A strict-correlation bound on the ground state of six electrons hopping on 12 sites of a face-centred cubic lattice

A finite lattice model has six spin-polarized electrons, at most one per site. With coordinates in units of 1/√2, the sites are A (0,0,0), B (2,0,0), C (1,1,0), D (1,0,1), E (2,1,1), F (1,2,1), G (0,3,1), H (2,3,1), J (1,4,1), K (1,1,2), L (2,2,2), M (0,1,3). The Coulomb pair energy 100/r is rounded to w = 100, 71, 58, 50, 45, 41, 38, 35, 33 at squared distances r² = 1, 2, 3, 4, 5, 6, 7, 8, 9. With n_i counting the particles on site i, the Hamiltonian is Ĥ = T + W, where W is the total repulsion and T hops with amplitude −t = −15 along the bonds AC, AD, BC, BD, BE, CD, CE, CF, DE, DK, EF, EK, EL, FG, FH, FK, FL, GJ, HJ, HL, KL, KM. E₀ is its lowest eigenvalue.

Bounds are rounded outwards (lower ones down, upper ones up). Gaps come from the printed numbers.

The pair energies are
   B   C   D   E   F   G   H   J   K   L   M
A 71 100 100  58  58  45  38  33  58  41  45
B    100 100 100  58  38  45  33  58  50  38
C        100 100 100  58  58  45  71  58  45
D            100  71  45  45  35 100  58  58
E                100  50  71  45 100 100  50
F                    100 100  71 100 100  58
G                         71 100  58  58  50
H                            100  58 100  41
J                                 45  58  38
K                                    100 100
L                                         58

Upper bounds. Without hopping, the best configuration (list of occupied sites) is ABGJLM, with repulsion 756, so E₀ ≤ 756. A trial vector from diagonalizing 924 states gives E₀ ≤ 703.71, with ⟨n⟩ = A 0.92, B 0.87, C 0.08, D 0.10, E 0.16, F 0.11, G 0.92, H 0.28, J 0.84, K 0.11, L 0.63, M 0.98. Gaps are relative to the 52.29 that hopping gains.

Lower bounds. For any potential u, Ĥ = (T + Σ u_i n_i) + (W − Σ u_i n_i). The first part describes free fermions, and is at least the sum of its lowest filled levels, which are rounded down here. The second is classical, and is at least its minimum over the 924 configurations.
1. Take u = 0. The filled levels sum to −67.12 − 35.04 − 19.83 − 8.37 − 4.00 − 1.42 = −135.78. The classical minimum is 756, at ABGJLM. So E₀ ≥ 620.22 (gap 160%).
2. Take the mean field of the trial occupations, Σ_{j≠i} w_ij ⟨n_j⟩, rounded and shifted: u = (17, 21, 177, 164, 161, 210, 63, 129, 45, 180, 82, 0). The filled levels sum to −1.32 + 10.87 + 18.20 + 33.92 + 69.03 + 69.78 = 200.48. The classical minimum is 1099 − 905 = 194, at CDFHJK. So E₀ ≥ 394.48 (gap 591%).
3. Maximize over u, which is Kohn–Sham theory with the strictly correlated functional, and round: u = (30, 20, 82, 76, 75, 104, 50, 58, 37, 78, 41, 0). The filled levels sum to −7.15 − 0.58 + 14.96 + 25.59 + 27.98 + 51.95 = 112.75. The classical minimum is 811 − 233 = 578, at ABEGHM (tied with ABFHJM, ABFJLM, ABGHJK, ABGHKM, ABGJLM, ABHJKM, ADEGHM and CDGJLM). So E₀ ≥ 690.75 (gap 25%).

Before u is rounded, mixtures of the free ground states and of the classical minima share one density, A 0.87, B 0.85, C 0.13, D 0.15, E 0.20, F 0.13, G 0.79, H 0.40, J 0.74, K 0.17, L 0.60, M 0.97 (uncertified). The determinant of the filled levels is itself a trial state, with energy at most 710.3. The gap of 12.96 has two sources: the trial vector lies 3.33 above step 3's sum of levels and 9.63 above its classical minimum. Eight of the vector's likeliest configurations are
configuration | repulsion W | Σu | W − Σu above its minimum | probability
ABGJLM | 756 | 178 | 0 | 0.374
ABEGJM | 794 | 212 | 4 | 0.067
ABGHLM | 789 | 199 | 12 | 0.066
ABGHJM | 786 | 195 | 13 | 0.053
ABGJKM | 810 | 215 | 17 | 0.046
ABFGJM | 836 | 241 | 17 | 0.037
ADGJLM | 822 | 234 | 10 | 0.026
ABEGHM | 811 | 233 | 0 | 0.025

Changing the hopping, with u optimized anew and each gap relative to that hopping's gain:
t | E₀ ≥, with u = 0 | E₀ ≥, best u | E₀ ≤ | gap
2 | 737.8 | 754.793 | 755.074 | 30%
5 | 710.7 | 748.02 | 749.98 | 33%
15 | 620.2 | 690.75 | 703.71 | 25%
20 | 574.9 | 653.18 | 670.17 | 20%
50 | 303.4 | 404.34 | 431.99 | 8.5%
200 | −1054.1 | −921.70 | −886.71 | 2.1%